⁵²Cr in Elliott's model with pairing: Casimir bounds

⁵²Cr is modelled as four protons and eight neutrons in the pf shell, a finite basis of ten oscillator orbitals, outside ⁴⁰Ca. In MeV,
H = −0.01 Q·Q − 0.2 P,
where Q = Σ √(16π/5) r²Y₂ is Elliott's quadrupole operator within the shell (oscillator length 1), and P is isovector pairing, which has the eigenvalue 10 on one fully coherent L = S = 0 pair. Bound the ground-state energy E.

After allowing for any numerical error, bounds are rounded outwards (lower ones down, upper ones up). Gaps come from the printed numbers.

E is at least the sum of the terms' separate minima, which group theory bounds. Q·Q = 4C − 3L(L + 1) ≤ 4C, with the SU(3) Casimir C = λ² + μ² + λμ + 3λ + 3μ. The orbital symmetry is a Young diagram of 12 boxes, with at most four columns (for the four spin–isospin states), the first two holding at least 8. Its greatest C comes from giving its rows to orbitals (n_z, n_x, n_y) in an extreme order, with λ = Σ(n_z − n_x) and μ = Σ(n_x − n_y). For [4 4 2 2],
4·(3,0,0) + 4·(2,1,0) + 2·(2,0,1) + 2·(1,2,0) = (26, 8, 2), so (λ, μ) = (18, 6) and C = 540.
Another order gives 4·(3,0,0) + 4·(2,1,0) + 2·(1,2,0) + 2·(0,3,0) = (22, 14, 0), so (λ, μ) = (8, 14) and C = 438.
The best eight of the 30 diagrams are:
diagram | quanta | (λ, μ) | C | −0.04 C
[4 4 2 2] | (26, 8, 2) | (18, 6) | 540 | −21.6
[4 4 2 1 1] | 4·(3,0,0) + 4·(2,1,0) + 2·(2,0,1) + (1,2,0) + (1,1,1) = (26, 7, 3) | (19, 4) | 522 | −20.88
[4 3 3 2] | 4·(3,0,0) + 3·(2,1,0) + 3·(2,0,1) + 2·(1,2,0) = (26, 7, 3) | (19, 4) | 522 | −20.88
[4 3 3 1 1] | 4·(3,0,0) + 3·(2,1,0) + 3·(2,0,1) + (1,2,0) + (1,1,1) = (26, 6, 4) | (20, 2) | 510 | −20.4
[4 3 2 2 1] | 4·(3,0,0) + 3·(2,1,0) + 2·(2,0,1) + 2·(1,2,0) + (1,1,1) = (25, 8, 3) | (17, 5) | 465 | −18.6
[4 4 1 1 1 1] | 4·(3,0,0) + 4·(2,1,0) + (2,0,1) + (1,2,0) + (1,1,1) + (1,0,2) = (25, 7, 4) | (18, 3) | 450 | −18
[4 3 2 1 1 1] | 4·(3,0,0) + 3·(2,1,0) + 2·(2,0,1) + (1,2,0) + (1,1,1) + (1,0,2) = (25, 6, 5) | (19, 1) | 441 | −17.64
[3 3 3 3] | 3·(3,0,0) + 3·(2,1,0) + 3·(2,0,1) + 3·(1,2,0) = (24, 9, 3) | (15, 6) | 414 | −16.56

The SO(5) quasi-spin Casimir gives P = (12 − v)(34 − v)/8 + [t(t + 1) − T(T + 1)]/2, when v nucleons of isospin t are unpaired. For T ≥ 2, its greatest values are 48 at (v, t, T) = (0, 0, 2), 41 at (0, 0, 4), 38 at (2, 1, 2), 35 at (2, 1, 3) and 34 at (2, 0, 3). Together, E ≥ −21.6 − 0.2·48 = −31.2 MeV.

The density-matrix conditions DQG (⟨O†O⟩ ≥ 0 for O quadratic in the nucleon operators) and T1, T2 (⟨O†O + OO†⟩ ≥ 0 for cubic O), averaged over isospin with ⟨T²⟩ ≥ 6, treat the terms together. The caps Q·Q ≤ 2160 and P ≤ 48 can be added to them. Gaps to the best upper bound are shares of the quadrupole energy's cap, 21.6 MeV, and the relaxations' means are uncertified.
method | bound | gap | ⟨Q·Q⟩ | ⟨P⟩ | time
separate minima | ≥ −31.20 | 44% | – | – | –
DQG | ≥ −40.16 | 85% | 3152.78 | 43.15 | 0.3 s
DQG, caps | ≥ −31.20 | 44% | 2160.00 | 48.00 | 0.3 s
DQG, T1, T2 | ≥ −29.24 | 34% | 2395.41 | 26.39 | 27 s
DQG, T1, T2, caps | ≥ −28.44 | 31% | 2160.00 | 34.16 | 27 s
Hartree–Fock | ≤ −21.80 | – | 2020.18 | 8.00 | 0.3 s

The DQG optimum exceeds Q·Q's cap by 992.78. Adding one cap alone raises its bound to −31.21 for Q·Q, and the other changes nothing to these digits. With T1 and T2, the optimum exceeds Q·Q's cap by 235.41. Bounding only the mean of T² admits states of lower isospin, for which these caps needn't hold. In the best trial state, the terms fall short of their caps by 0.01·(2160 − 2020.18) ≈ 1.40 MeV (Q·Q) and 0.2·(48 − 8.00) ≈ 8.00 MeV (P). In all, −28.44 ≤ E ≤ −21.80 MeV, with the lower bound from the row for DQG, T1, T2 and caps, whose own certificate isn't printed. Since no other term can pass its cap, the ground state has ⟨Q·Q⟩ ≥ (21.80 − 0.2·48)/0.01 ≥ 1220.